Lehmann's bounds on four ¹Ag levels of He₄⁶⁺ (60° rhombus, R = 2 bohr)

Two electrons move in the continuum around fixed nuclei: He(1), He(2), He(3) and He(4) go round a rhombus of side R, whose angle at He(1) is 60°, where R = 2. In atomic units Ĥ = h₁ + h₂ + 1/r₁₂, with h = −∇²/2 − 2/r_He(1) − 2/r_He(2) − 2/r_He(3) − 2/r_He(4). Energies omit the nuclear repulsion, 5·4/2 + 4/3.464 ≈ 11.155. The point group is D2h, with He(1) at (1.73, 0, 0), He(2) at (0, 1.00, 0), He(3) at (−1.73, 0, 0) and He(4) at (0, −1.00, 0). In the sector ¹Ag (totally symmetric), the levels are E₀ ≤ E₁ ≤ …, with each multiplet counted once. Enclose the lowest few together.

Energy bounds are rounded outwards (lower ones and ρ down, upper ones up), and certified gaps are rounded up. Heights above E₀ and their percentages come from the printed bounds.

The states of h below −2.4 are counted by the eigenvalues above 1 of its Birman–Schwinger kernel. Expanding that in 1540 Sturmians, with a bound on the rest, shows that eigenvalue number 13 is at most 0.963, so there are only 12: 4×ag + 2×b₂u + 2×b₃u + b₁u + b₁g + b₂g + b₃g. Gaussian orbitals |i⟩ approximate those, and b₁u + b₂u + 2×ag + b₁g + b₃u + b₂g + b₃g more allow for correlation. Bounds on their residuals prove h ≥ Σ eᵢ|i⟩⟨i| − 2.4(1 − P), where P projects on all 20. These are the main ones used below, with their radius about the centre of charge, their mean inverse distance from each kind of centre (which shows where they sit) and their e:

orbital | √⟨r²⟩ | ⟨1/r_He(1)⟩ | ⟨1/r_He(2)⟩ | e
1ag | 1.20 | 0.62 | 1.11 | −5.371
1b₂u | 1.27 | 0.50 | 1.36 | −4.762
1b₃u | 1.75 | 1.13 | 0.55 | −4.647
2ag | 1.78 | 1.12 | 0.69 | −4.345
3ag | 1.8 | 0.49 | 0.78 | −2.910
4ag | 2.2 | 0.45 | 0.55 | −2.545

Without repulsion a configuration has its bare energy, the sum of its e. A state with an electron outside P is only known to lie above −5.371 − 2.4 = −7.771, a ceiling on every bound from these orbitals. Bazley's projection restores part of the repulsion: by Cauchy–Schwarz, 1/r₁₂ is at least the operator that is (Q r₁₂ Q)⁻¹ on a set Q of configurations and 0 elsewhere, so that replacement lowers every level.

Alone in Q, a configuration is lifted by 1/⟨r₁₂⟩, which is less than its true ⟨1/r₁₂⟩, while the others stay at their bare energies. The lowest few are:

sector | configuration | bare | ⟨r₁₂⟩ | bare + 1/⟨r₁₂⟩ | ⟨1/r₁₂⟩
¹Ag | (1ag)² | −5.371 − 5.371 = −10.742 | 1.551 | −10.10 | 0.854
¹Ag | 1ag 2ag | −5.371 − 4.345 = −9.716 | 1.937 | −9.20 | 0.737
¹Ag | (1b₂u)² | −4.762 − 4.762 = −9.524 | 1.592 | −8.90 | 0.951
¹Ag | (1b₃u)² | −4.647 − 4.647 = −9.294 | 2.142 | −8.83 | 0.793
¹Ag | (2ag)² | −4.345 − 4.345 = −8.690 | 2.203 | −8.24 | 0.757
¹Ag | 1ag 3ag | −5.371 − 2.910 = −8.281 | 1.890 | −7.75 | 0.773
¹Ag | 1ag 4ag | −5.371 − 2.545 = −7.916 | 2.373 | −7.49 | 0.530

That projection supplies a ρ ≤ Eₙ. Take the lowest n Ritz functions ψ of K correlated Gaussians, with upper bounds λ and residuals r = (Ĥ − λ)ψ. If their matrix of (Ĥ − x)(Ĥ − ρ) has k negative eigenvalues, then at least k levels lie between x and ρ, so Eₙ₋ₖ > x. That is Lehmann's bound. Even with half its kinetic energy, h is certified to stay above −8.4. So with T the electrons' kinetic energy and any s > 0, Ĥ + c ≥ (T + s)/2 for c = 16.8 + s/2. Dividing the product by Ĥ + c gives a weighted bound, in which (ρ + c)μ takes the place of ‖r‖² when x is near λ, for a certified μ ≥ 2⟨r|(T + s)⁻¹|r⟩. For comparison, "one by one" estimates the gap from applying that to single functions from the top down, each taking as its ρ the better of the result for the level above and Bazley's bound on it.

¹Ag has 6·7/2 (ag⊗ag) + 3·4/2 (b₂u⊗b₂u) + 3·4/2 (b₃u⊗b₃u) + 2·3/2 (b₁u⊗b₁u) + 2·3/2 (b₁g⊗b₁g) + 2·3/2 (b₂g⊗b₂g) + 2·3/2 (b₃g⊗b₃g) = 45 configurations. With Q made from the lowest orbitals:

orbitals | size of Q | E₀ ≥ | E₁ ≥ | E₂ ≥ | E₃ ≥ | E₄ ≥
1 | 1 | −10.098 | −9.716 | −9.524 | −9.294 | −8.690
2 | 2 | −10.077 | −9.716 | −9.294 | −8.826 | −8.690
3 | 3 | −10.069 | −9.716 | −8.854 | −8.783 | −8.690
4 | 5 | −10.061 | −9.213 | −8.776 | −8.658 | −8.281
6 | 9 | −10.046 | −9.210 | −8.763 | −8.649 | −8.018
9 | 13 | −10.043 | −9.209 | −8.756 | −8.648 | −7.982
12 | 20 | −10.038 | −9.207 | −8.747 | −8.629 | −7.978
16 | 36 | −10.028 | −9.199 | −8.739 | −8.601 | −7.971
20 | 45 | −10.025 | −9.199 | −8.734 | −8.596 | −7.957

Take n = 4, ρ = −7.957, s = 5 and c = 19.3. In brackets is each Ritz value's gap to its weighted lower bound, with both rounded outwards:

K | λ₀ | λ₁ | λ₂ | λ₃ | seconds
8 | −9.880 (4.094) | −9.042 (2.246) | −8.532 (2.190) | −8.259 (2.352) | 0.2
16 | −9.966 (0.358) | −9.148 (0.993) | −8.650 (1.087) | −8.435 (1.133) | 0.5
32 | −9.995 (0.068) | −9.174 (0.139) | −8.680 (0.348) | −8.474 (0.473) | 1.2
64 | −10.000 (0.015) | −9.181 (0.025) | −8.689 (0.048) | −8.486 (0.076) | 4.7
128 | −10.0014 (0.0019) | −9.1822 (0.0030) | −8.6908 (0.0068) | −8.487 (0.015) | 18
256 | −10.00154 (0.00023) | −9.18232 (0.00040) | −8.69104 (0.00079) | −8.4882 (0.0014) | 77

At K = 256, the certified gaps compare with the estimates from the matrix's diagonal alone:

level | ‖r‖²/(ρ − λ) | unweighted gap | μ(ρ + c)/(ρ − λ) | weighted gap | one by one
E₀ | 0.266/2.04454 ≈ 0.13 | 0.14 | 3.82×10⁻⁵·11.343/2.04454 ≈ 0.00021 | 0.00023 | 0.00047
E₁ | 0.386/1.22532 ≈ 0.32 | 0.33 | 4.17×10⁻⁵·11.343/1.22532 ≈ 0.00039 | 0.00040 | 0.00091
E₂ | 0.397/0.73404 ≈ 0.54 | 0.57 | 5.06×10⁻⁵·11.343/0.73404 ≈ 0.00078 | 0.00079 | 0.0027
E₃ | 0.324/0.5312 ≈ 0.61 | 0.57 | 6.24×10⁻⁵·11.343/0.5312 ≈ 0.0013 | 0.0014 | 0.0013

level | leading configurations (uncertified) | best enclosure | height above E₀
E₀ | (1ag)² 93% | [−10.00177, −10.00154] | —
E₁ | 1ag 2ag 73%, (1b₂u)² 13% | [−9.18272, −9.18232] | [0.81882, 0.81945] (±0.038%)
E₂ | (1b₃u)² 51%, (1b₂u)² 23% | [−8.69183, −8.69104] | [1.30971, 1.31073] (±0.039%)
E₃ | (1b₂u)² 55%, 1ag 2ag 20% | [−8.4896, −8.4882] | [1.51194, 1.51357] (±0.054%)